Raising a 2-RDM bound without knowing the answer: the valence electrons of SiF at 1.68 Å

SiF, with its nuclei 1.68 Å apart along z. We keep 11 electrons in 8 atom-centred combinations of ROHF/cc-pVDZ orbitals of the doublet, and freeze the other 12. They are 1 = sp(Si→F), 2 = sp(F→Si), 3 = sp(F), 4 = px(F), 5 = py(F), 6 = s(Si), 7 = px(Si), 8 = py(Si).

H = Σ h_pq E_pq + ½ Σ (pq|rs)(E_pq E_rs − δ_qr E_ps), where E_pq = a_p†a_q + b_p†b_q, and a and b annihilate up and down electrons. Our bounds are for this finite model, defined by these rounded integrals, with h_pq = h_qp, (pq|rs) = (qp|rs) = (rs|pq) and all others zero. Repulsion integrals under 5 were replaced by their mean field. All energies are in millihartree.
h11 = −3710, h22 = −7446, h33 = −7084, h44 = −6740, h55 = −6744, h66 = −3283, h77 = −3020, h88 = −3133, h12 = −468, h13 = −237, h16 = −531, h23 = −433, h26 = 28, h36 = −18, h47 = −92, h58 = −19
(11|11) = 397, (11|22) = 409, (11|33) = 312, (11|44) = 351, (11|55) = 351, (11|66) = 361, (11|77) = 334, (11|88) = 345, (22|22) = 1117, (22|33) = 730, (22|44) = 850, (22|55) = 852, (22|66) = 277, (22|77) = 281, (22|88) = 298, (33|33) = 1024, (33|44) = 825, (33|55) = 826, (33|66) = 220, (33|77) = 228, (33|88) = 240, (44|44) = 881, (44|55) = 795, (44|66) = 244, (44|77) = 255, (44|88) = 263, (55|55) = 883, (55|66) = 244, (55|77) = 250, (55|88) = 268, (66|66) = 429, (66|77) = 371, (66|88) = 375, (77|77) = 366, (77|88) = 329, (88|88) = 379
(12|12) = 16, (13|13) = 11, (14|14) = 10, (15|15) = 10, (16|16) = 56, (17|17) = 24, (18|18) = 29, (23|23) = 21, (24|24) = 101, (25|25) = 101, (34|34) = 116, (35|35) = 116, (45|45) = 43, (67|67) = 82, (68|68) = 81, (78|78) = 21
(11|12) = 28, (11|13) = −24, (11|16) = 32, (11|23) = 5, (11|36) = −10, (11|47) = 7, (11|58) = 6, (22|12) = 30, (22|13) = 5, (22|16) = 75, (22|23) = 35, (22|26) = −21, (22|47) = 7, (22|58) = −5, (33|13) = 55, (33|16) = 53, (33|23) = −11, (33|26) = −18, (33|36) = 15, (33|58) = −16, (44|12) = 16, (44|13) = 28, (44|16) = 62, (44|23) = 37, (44|26) = −18, (44|36) = 5, (44|58) = −9, (55|12) = 16, (55|13) = 28, (55|16) = 62, (55|23) = 37, (55|26) = −18, (55|36) = 5, (55|58) = −11, (66|13) = −24, (66|16) = −23, (66|26) = 7, (66|36) = −6, (77|12) = 8, (77|13) = −20, (77|16) = 7, (77|36) = −7, (88|12) = 11, (88|13) = −21, (88|16) = 14, (88|36) = −8
(12|13) = −6, (12|16) = 16, (12|58) = 5, (14|17) = 9, (14|24) = 12, (14|34) = 14, (14|67) = 13, (15|18) = 11, (15|25) = 12, (15|35) = 14, (15|68) = 13, (16|26) = −7, (16|36) = −5, (16|47) = 8, (16|58) = 7, (17|24) = 12, (17|34) = 7, (17|67) = 14, (18|25) = 14, (18|35) = 8, (18|68) = 20, (24|34) = 64, (24|67) = 10, (25|35) = 64, (25|38) = −5, (25|68) = 10, (34|37) = −5, (34|67) = 6, (35|38) = −8, (35|68) = 7

We want a good lower bound on the energy E of the lowest doublet, and will compare with a trial state only at the end. The variational 2-RDM (two-electron reduced density matrix) lower bound, or bootstrap, is a semidefinite program. Its unknowns are the one- and two-body moments (expectation values), and it minimizes ⟨H⟩ under conditions that the true state meets. The moments that it finds, the minimizer, need not be those of any state. They can be taken real, and averaged over spin rotations and the changes of orbitals' signs that leave H unchanged. For an open shell, averaging over rotations makes the program smaller but the bound weaker. We start with the sum rules ⟨N⟩ = 11, ⟨E_pq N⟩ = 11⟨E_pq⟩ and ⟨S²⟩ = ¾, and with ⟨O†O⟩ ≥ 0 for every O that removes two electrons (the P condition), adds two (Q) or moves one (G). At each step we try further conditions, going on to larger ones, up to a limit, if none gains much. We shortlist them by their results, and from that list keep the cheapest that gains at least nine tenths as much as the best.

For orbital 1, say, α1 = a1†a1, β1 = b1†b1, α1′ = 1 − α1, n1 = E11, m1 = 2 − n1, q1 = n1 − 1, S1 is its spin, and z1, s1 and d1 project on zero, single and double occupation. Numbers are computed in floating point unless they are called proved. Proved bounds are rounded outwards. Unproved energies and gains can be off by 1 in their last digit, as we round them so that they add up. Working uses the printed numbers, an expectation value given without working uses the unrounded moments, and a 0 may be a small number rounded.

Step 1. P, Q and G give −36581.300. We show a few of the moments, rounded, in units of 10⁻⁴.
moment | meaning | minimizer
n1 | electrons in sp(Si→F) | 3402
m2 | holes in sp(F→Si) | 3281
n8 | electrons in py(Si) | 2118
n1m2 | electrons in sp(Si→F) times holes in sp(F→Si) | 3583
m5n8 | holes in py(F) times electrons in py(Si) | 1235
m6n8 | holes in s(Si) times electrons in py(Si) | 887
S1·S2 | spin correlation of sp(Si→F) and sp(F→Si) | −2229
S5·S8 | spin correlation of py(F) and py(Si) | −705
S5·S7 | spin correlation of py(F) and px(Si) | −228
E12 | an electron from sp(F→Si) to sp(Si→F) | 7207
E85 | an electron from py(F) to py(Si) | 4124
E21E85 | electrons from sp(Si→F) to sp(F→Si) and from py(F) to py(Si) | 3372

Erdahl's T1 condition is ⟨O†O + OO†⟩ ≥ 0 for any sum O of products of three annihilators. The three-body terms cancel. T2 is like T1, but for products of a creator followed by two annihilators. The negative eigenvalues of the whole T1 matrix, over spin orbitals, add up to −1236 in those units, with most weight on products of the orbitals 126 (15%), 168 (14%), 678 (13%) and 166 (6%). Those of T2 add up to −4786, led by 6†67 (6%), 8†16 (5%), 6†16 (4%) and 6†68 (4%).

To find the numbered tests, we scan thousands of simple inequalities at the minimizer, and pick a few that it breaks, favouring short ones with a large estimated gain.

(1) This tests the amplitude for moving an electron from s(Si) to sp(Si→F) with the T2 operators u = b6†a6b7, v = b1†a6b7 and w = b6†b1a7, writing (u,v) for ⟨u†v + vu†⟩.
(u,u) = ⟨α6β6′β7 + α6′β6β7′⟩ = ⟨½ m6 − z6 − ⅔ S6·S7⟩ = ½(501) − 241 − ⅔(84) = −46.5, which is already impossible
(v,v) = ⟨β1′α6β7 + β1α6′β7′⟩ = ⟨½ − ¼ n1 − ¼ m6 + ½ q7 + ¼ n1m6 − ¼ n1q7 − ¼ m6q7 + ⅓ S1·S6 − ⅓ S1·S7 − ⅓ S6·S7⟩ = 5000 − ¼(3402) − ¼(501) + ½(−142) + ¼(473) − ¼(−17) − ¼(46) + ⅓(4) − ⅓(181) − ⅓(84) ≈ 3977
(w,w) = ⟨β1β6′α7 + β1′β6α7′⟩ = ⟨½ − ¼ n1 − ¼ m6 − ½ q7 + ¼ n1m6 + ¼ n1q7 + ¼ m6q7 − ⅓ S1·S6 − ⅓ S1·S7 + ⅓ S6·S7⟩ = 5000 − ¼(3402) − ¼(501) − ½(−142) + ¼(473) + ¼(−17) + ¼(46) − ⅓(4) − ⅓(181) + ⅓(84) ≈ 4187
(u,v) = ⟨b1†b6α6′ − b1†b6β7⟩ = ⟨−⅙ E16 + ½ E16m6 − ⅙ E16q7 + ⅙ E76E17⟩ = −⅙(197) + ½(6) − ⅙(110) + ⅙(−739) ≈ −171
(u,w) = ⟨−a7†b1†b7a6⟩ = ⟨−⅙ E16 − ⅙ E16q7 − ⅓ E76E17⟩ = −⅙(197) − ⅙(110) − ⅓(−739) ≈ 195
(v,w) = 0
For O = 18u + v − w, (O,O) = 324(−46.5) + 3977 + 4187 + 36(−171) − 36(195) − 2(0) = −20078, which is impossible.

(2) The spin of px(Si) can couple to s(Si) only while that holds one electron, and S6·S7 is −¾ in a singlet and ¼ in a triplet. So S6·S7 ≤ ¼ s6.
⟨¼ s6 − S6·S7⟩ = ¼(18) − 84 = −79.5, which is impossible.

T2′ extends T2 by letting each of its two squares add its own single annihilators, on any of the same orbitals, to O. Braces limit O to some orbitals. Three sets in braces give the orbitals for each of O's three factors. Doublet or quartet limits O to that spin. We can ask that a few orbitals have a positive reduced density matrix, with only the electron numbers and spins that the other orbitals can complete. Its higher moments are new unknowns, shared with any other condition on those orbitals.
A condition's cost is its number of Lagrange multipliers: one for an equation or inequality, and r(r + 1)/2 for each spin block with r rows, which makes 6304 for P, Q and G. Its least eigenvalue is that of its matrix at the current minimizer, in the moments' units, with a row for each distinct product of operators. Its gain is the rise in the bound when we add it and solve again. A density matrix has a row for each allowed state. Higher moments are chosen to make the least eigenvalue as large as possible, even where kept conditions share them.
To search for good orbitals for a type of condition, we estimate the gains of many choices, solve with up to three of the most promising, and list the best. Other candidates may just take the orbitals of a numbered test. In all we solve with 9 conditions, and list 7.
condition | cost | least eigenvalue | gain
(2) alone | 1 | – | 0.374
density matrix of {6,7} | 15 | −40 | 0.374
quartet T1 on {1,2,3,6,8} | 55 | −29 | 0.214
T1 on {1,2,6,8} | 220 | −52 | 0.677
(1) for every choice of orbitals | 336 | – | 0.734
T2′ on {1,6}†{1,6}{2,6,7} | 520 | −145 | 1.051
T1 on {1,2,8}{2,6,8}{1,3,6,8} | 650 | −60 | 0.842
We keep T2′ on {1,6}†{1,6}{2,6,7}, and the bound rises to −36580.249.

Step 2. From here on we mostly pick moments that have changed a lot, or that a test below depends on.
moment | meaning | last minimizer | minimizer
m6 | holes in s(Si) | 501 | 442
S1·S6 | spin correlation of sp(Si→F) and s(Si) | 4 | −6
S6·S7 | spin correlation of s(Si) and px(Si) | 84 | −16
S7·S8 | spin correlation of px(Si) and py(Si) | 126 | 274
E74 | an electron from px(F) to px(Si) | 2055 | 2089

The negative eigenvalues of T1 add up to −880, led by 678 (14%), 126 (13%), 168 (9%) and 588 (8%). Those of T2 add up to −3647, led by 8†16 (5%), 6†16 (4%), 6†68 (4%) and 1†16 (4%).

(3) An odd number of electrons in sp(Si→F), sp(F→Si), sp(F) and s(Si) leaves a net spin. With Y = n1 − m2 − m3 − m6 + 1 and T = S1 + S2 + S3 + S6, Y + 2Tz is odd, so its square is at least 1, and averaging over rotations gives 3Y² + 4T² ≥ 3.
⟨Y²⟩ = ⟨1 + 3 n1 − m2 − m3 − m6 + 2 d1 + 2 z2 + 2 z3 + 2 z6 − 2 n1m2 − 2 n1m3 − 2 n1m6 + 2 m2m3 + 2 m2m6 + 2 m3m6⟩ = 9803
⟨T²⟩ = ⟨¾ s1 + ¾ s2 + ¾ s3 + ¾ s6 + 2 S1·S2 + 2 S1·S3 + 2 S1·S6 + 2 S2·S3 + 2 S2·S6 + 2 S3·S6⟩ = 43
⟨3Y² + 4T² − 3⟩ = 3(9803) + 4(43) − 30000 = −419, which is impossible.

(4) This tests the amplitude for moving an electron from s(Si) to sp(Si→F) with the T2 operators u = b6†a1a6, v = b8†a6a8 and w = b7†a6a7.
(u,u) = ⟨α1α6β6′ + α1′α6′β6⟩ = ⟨½ m6 − z6 + ⅔ S1·S6⟩ = ½(442) − 209 + ⅔(−6) = 8
(v,v) = ⟨α6α8β8′ + α6′α8′β8⟩ = ⟨½ n8 − d8 + ⅔ S6·S8⟩ = ½(2120) − 202 + ⅔(−17) ≈ 847
(w,w) = ⟨α6α7β7′ + α6′α7′β7⟩ = ⟨½ s7 + ⅔ S6·S7⟩ = ½(9061) + ⅔(−16) ≈ 4520
(u,v) = ⟨a1†b8†b6a8⟩ = ⟨⅙ E16n8 + ⅓ E86E18⟩ = ⅙(131) + ⅓(−434) ≈ −123
(u,w) = ⟨a1†b7†b6a7⟩ = ⟨⅙ E16 + ⅙ E16q7 + ⅓ E76E17⟩ = ⅙(195) + ⅙(136) + ⅓(−682) ≈ −172
(v,w) = ⟨−a7†b8†b7a8⟩ = ⟨⅔ S7·S8⟩ = ⅔(274) ≈ 183
For O = 18u + 2v + w, (O,O) = 324(8) + 4(847) + 4520 + 72(−123) + 36(−172) + 4(183) = −3816, which is impossible.

(5) While s(Si) holds one electron, the other orbitals have spin 0 or 1, to make ½ in all. Then S6·S = ½(S² + S6² − (S − S6)²) is ¾ or −¼. So S6·S ≥ −¼ s6.
⟨S6·S⟩ = ⟨¾ s6 + S1·S6 + S2·S6 + S3·S6 + S4·S6 + S5·S6 + S6·S7 + S6·S8⟩ = ¾(24) + (−6) + (−2) + 0 + (−6) + (−10) + (−16) + (−17) = −39
⟨¼ s6 + S6·S⟩ = ¼(24) + (−39) = −33, which is impossible.

A triangle inequality says that the probabilities of an occupation pattern on three spin orbitals and of its opposite have a nonnegative sum.
We solve with 15 conditions, and list 11.
condition | cost | least eigenvalue | gain
(3) alone | 1 | – | 0.071
(5) alone | 1 | – | 0.075
(4) with any coefficients | 6 | −14 | 0.066
(5) for every choice of orbitals | 8 | – | 0.075
density matrices of {1,2,6} and {2,6,8} | 208 | −2.3 | 0.653
quartet T1 on {1,2,3,5,6,8} | 210 | −18 | 0.075
T1 on {1,2,6,8} | 220 | −32 | 0.268
T2′ on {1,2,6}†{8}{1,6} | 231 | −23 | 0.070
T1 on {1,2,8}{2,6,8}{1,3,6,8} | 650 | −39 | 0.407
T1 on {1,2,8}{1,3,6}{2,3,6,8} | 721 | −40 | 0.414
all triangle inequalities | 1120 | −9.4 | 0.024
We keep the density matrices of {1,2,6} and {2,6,8}, and the bound rises to −36579.596.

Step 3.
moment | meaning | last minimizer | minimizer
m6 | holes in s(Si) | 442 | 422
q7 | excess electrons in px(Si) | −182 | 11
m2m6 | holes in sp(F→Si) times holes in s(Si) | 148 | 128
S2·S7 | spin correlation of sp(F→Si) and px(Si) | −190 | −101
E85 | an electron from py(F) to py(Si) | 4119 | 4185

The negative eigenvalues of T1 add up to −657, led by 678 (28%), 588 (10%), 126 (8%) and 578 (7%). Those of T2 add up to −2907, led by 6†58 (6%), 8†16 (5%), 6†16 (4%) and 8†12 (3%).

(6) An odd number of electrons in sp(Si→F), sp(F→Si) and s(Si) leaves a net spin. With Y = n1 − m2 − 2 m3 − m6 + 1 and T = S1 + S2 + S6, Y + 2Tz is odd, so 3Y² + 4T² ≥ 3.
⟨Y²⟩ = ⟨1 + 3 n1 − m2 − m6 + 2 d1 + 2 z2 + 8 z3 + 2 z6 − 2 n1m2 − 4 n1m3 − 2 n1m6 + 4 m2m3 + 2 m2m6 + 4 m3m6⟩ = 10000 + 3(3392) − 3266 − 422 + 2(194) + 2(146) + 8(1) + 2(196) − 2(3570) − 4(39) − 2(367) + 4(5) + 2(128) + 4(17) = 9882
⟨T²⟩ = ⟨¾ s1 + ¾ s2 + ¾ s6 + 2 S1·S2 + 2 S1·S6 + 2 S2·S6⟩ = ¾(3004) + ¾(2975) + ¾(30) + 2(−2217) + 2(−9) + 2(−4) ≈ 47
⟨3Y² + 4T² − 3⟩ = 3(9882) + 4(47) − 30000 = −166, which is impossible.

(7) This tests the amplitude for moving an electron from s(Si) to sp(Si→F) with the T2 operators u = b6†a1a6, v = b6†a1a2, w = b4†a4a6 and x = b8†a6a8.
(u,u) = ⟨α1α6β6′ + α1′α6′β6⟩ = ⟨½ m6 − z6 + ⅔ S1·S6⟩ = 9
(v,v) = ⟨α1α2β6′ + α1′α2′β6⟩ = ⟨½ m2 − ¼ n1m2 + ¼ n1m6 − ¼ m2m6 + ⅓ S1·S2 + ⅓ S1·S6 + ⅓ S2·S6⟩ = 56
(w,w) = ⟨α4β4′α6 + α4′β4α6′⟩ = ⟨½ m4 − z4 + ⅔ S4·S6⟩ = 236
(x,x) = ⟨α6α8β8′ + α6′α8′β8⟩ = ⟨½ n8 − d8 + ⅔ S6·S8⟩ = 756
(u,v) = ⟨−a6†a2 + a6†a2α1 + a6†a2β6′⟩ = ⟨−½ E62 + ½ m6E62 + ⅙ E62n1 − ⅙ E12E61⟩ = 15
(u,w) = ⟨−a1†b4†b6a4⟩ = ⟨⅙ E16m4 − ⅓ E14E46⟩ = −27
(u,x) = ⟨a1†b8†b6a8⟩ = ⟨⅙ E16n8 + ⅓ E86E18⟩ = −83
(v,w) = 0
(v,x) = 0
(w,x) = ⟨a4†b8†b4a8⟩ = ⟨−⅔ S4·S8⟩ = 20
For O = 11u − 3v + w + x, (O,O) = 121(9) + 9(56) + 236 + 756 − 66(15) + 22(−27) + 22(−83) − 6(0) − 6(0) + 2(20) = −785, which is impossible.

We solve with 15 conditions, and list 10.
condition | cost | least eigenvalue | gain
(7) alone | 1 | – | 0.051
(7) with any coefficients | 10 | −6.2 | 0.051
quartet T1 on {1,2,3,5,6,8} | 210 | −9.5 | 0.142
T1 on {1,2,3,6} | 220 | −8.6 | 0.123
T1 on {1,2}{1,3,6,8}{2,3,6,8} | 573 | −22 | 0.209
T1 on {1,2,8}{1,3,6}{2,3,6,8} | 721 | −22 | 0.205
density matrix of {1,2,3,6} | 847 | −0.23 | 0.274
density matrix of {1,6,7,8} | 847 | −0.75 | 1.093
T2 on {5,6,8}†{1,6,8}{2,6,8} | 1074 | −27 | 0.226
all triangle inequalities | 1120 | 0 | 0.000
The last addition has raised the gain of quartet T1 on {1,2,3,5,6,8} from 0.075 to 0.142. We keep the density matrix of {1,6,7,8}, and the bound rises to −36578.503.

Step 4.
moment | meaning | last minimizer | minimizer
q7 | excess electrons in px(Si) | 11 | 211
s7 | px(Si) singly occupied | 9205 | 9438
z5 | py(F) empty | 8 | 10
S5·S8 | spin correlation of py(F) and py(Si) | −732 | −791
E85 | an electron from py(F) to py(Si) | 4185 | 4299

The negative eigenvalues of T1 add up to −403, led by 678 (33%), 126 (12%), 578 (7%) and 588 (5%). Those of T2 add up to −1636, led by 8†16 (4%), 6†58 (4%), 1†78 (3%) and 6†16 (3%).

(8) W = 8 S5·S8 + 3 S5·S7 vanishes unless py(F) has an unpaired electron. If only orbital 8 has one too, W ≥ −6, and if only 7 has, W ≥ −9/4. If both have, W is 11/4 in the quartet and −25/4 or ¾ in the doublets. So W ≥ −(25/4) s5.
⟨(25/4) s5 + 8 S5·S8 + 3 S5·S7⟩ = (25/4)(1111) + 8(−791) + 3(−254) ≈ −146, which is impossible.

We solve with 22 conditions, and list 12. From a long list like this one we also drop some at random, but never the best of all.
condition | cost | least eigenvalue | gain
(8) alone | 1 | – | 0.029
density matrices of {1,2,3}, {1,2,7}, {5,6,8} and {5,7,8} | 416 | −3.3 | 0.322
density matrix of {1,2,3,6} | 847 | −0.16 | 0.134
density matrix of {1,2,6,8} | 847 | −0.50 | 0.318
T1 on {1,6}{1,2,7,8}{2,3,6,7,8} | 1264 | −18 | 0.150
T2′ on {1,2,6}†{1,6,8}{2,6,8} | 1446 | −1.8 | 0.030
quartet T1 | 1596 | −7.3 | 0.074
density matrices of {1,2,6,8} and {1,4,6,7} | 1694 | −0.50 | 0.599
T1 on {1,2,5,6,7,8} | 2695 | −61 | 0.139
quartet T2 on {4,5,6,8}†{1,4,5,6,7,8}{2,4,5,6,7,8} | 3570 | −13 | 0.072
T1 on {1,2,3,5,6,7,8} | 6958 | −61 | 0.292
T2′ on {1,2,5,6,8}†{1,2,6,8}{1,5,6,8} | 9150 | −20 | 0.218
We keep the density matrices of {1,2,6,8} and {1,4,6,7}, and the bound rises to −36577.904.

Step 5.
moment | meaning | last minimizer | minimizer
n8 | electrons in py(Si) | 1719 | 1618
q7 | excess electrons in px(Si) | 211 | 288
S4·S7 | spin correlation of px(F) and px(Si) | −58 | −23
E12 | an electron from sp(F→Si) to sp(Si→F) | 7214 | 7225
E32 | an electron from sp(F→Si) to sp(F) | 76 | 78

The negative eigenvalues of T1 add up to −330, led by 678 (42%), 126 (8%), 578 (7%) and 677 (3%). Those of T2 add up to −1012, led by 8†78 (11%), 1†78 (4%), 6†58 (4%) and 5†58 (3%).

We solve with 8 conditions, and list 7.
condition | cost | least eigenvalue | gain
density matrices of {1,2,3}, {1,2,7}, {5,6,8} and {5,7,8} | 416 | −6.3 | 0.269
density matrix of {1,2,6,7} | 847 | −0.50 | 0.160
all triangle inequalities | 1120 | 2.6 | 0.000
T1 on {1,3,7,8}{2,3,6,7,8}{1,2,5,6,7,8} | 5545 | −70 | 0.146
T2′ on {1,2,3,5,6,8}†{1,5,8}{1,2,6,8} | 10263 | −8.6 | 0.212
all of T1 | 15792 | −73 | 0.236
T2 on {1,2,3,5,6,8}†{1,2,3,8}{2,5,6,8} | 17277 | −12 | 0.222
We keep the density matrices of {1,2,3}, {1,2,7}, {5,6,8} and {5,7,8}, and the bound rises to −36577.635.

We stop here, as the conditions' gains have become small next to their total so far.

How much is still missing? The bound has risen by 3.665, while the sum of T2's negative eigenvalues, in units of 10⁻⁴, has gone from −4786 to −573. But that sum can't see what T2 itself misses, so a small one doesn't mean a small gap. To know, we need an upper bound.
A configuration lists the number of electrons in each orbital. The upper bound comes from a trial state, here the lowest doublet eigenvector, at −36576.310. Its main configurations, with their weights rounded down, are 02222210 55.4%, 11222210 26.4%, 02221211 8.4%, 02212220 3.1%, 11221211 1.6%, 20222210 1.4%. So the gap was 4.990 and is now 1.325, with 73% of it closed.

These five additions cost 3685. Leaving out each addition in turn would lose 0.000, 0.000, 0.741, 0.546 and 0.269. So T2′ on {1,6}†{1,6}{2,6,7}, for one, could now be dropped. For comparison, P, Q and G would leave 2.532 with all of T1 at a cost of 15792, or 0.253 with all of T2′ at a cost of 164856.

For the member of the multiplet with Sz = S, which S₊ annihilates, instead of the average over rotations, P, Q and G alone would cost 18200 and leave an energy gap of 2.370.

For the conditions that we kept, the Lagrange multipliers write H as a constant plus terms with nonnegative expectation values (a sum-of-squares certificate, too long to print). Rounding them and the trial state, checking in exact arithmetic and rounding the result outwards proves −36577.636 ≤ E ≤ −36576.309.
Evaluating the certificate in the trial state shows where the remaining gap is, rounded so as to add up: 0.035 in P, 0.265 in Q, 0.444 in G, 0.245 in the density matrix of {1,6,7,8}, 0.224 in the density matrices of {1,2,6,8} and {1,4,6,7} and 0.112 in the density matrices of {1,2,3}, {1,2,7}, {5,6,8} and {5,7,8}. The other conditions have under 0.001 each.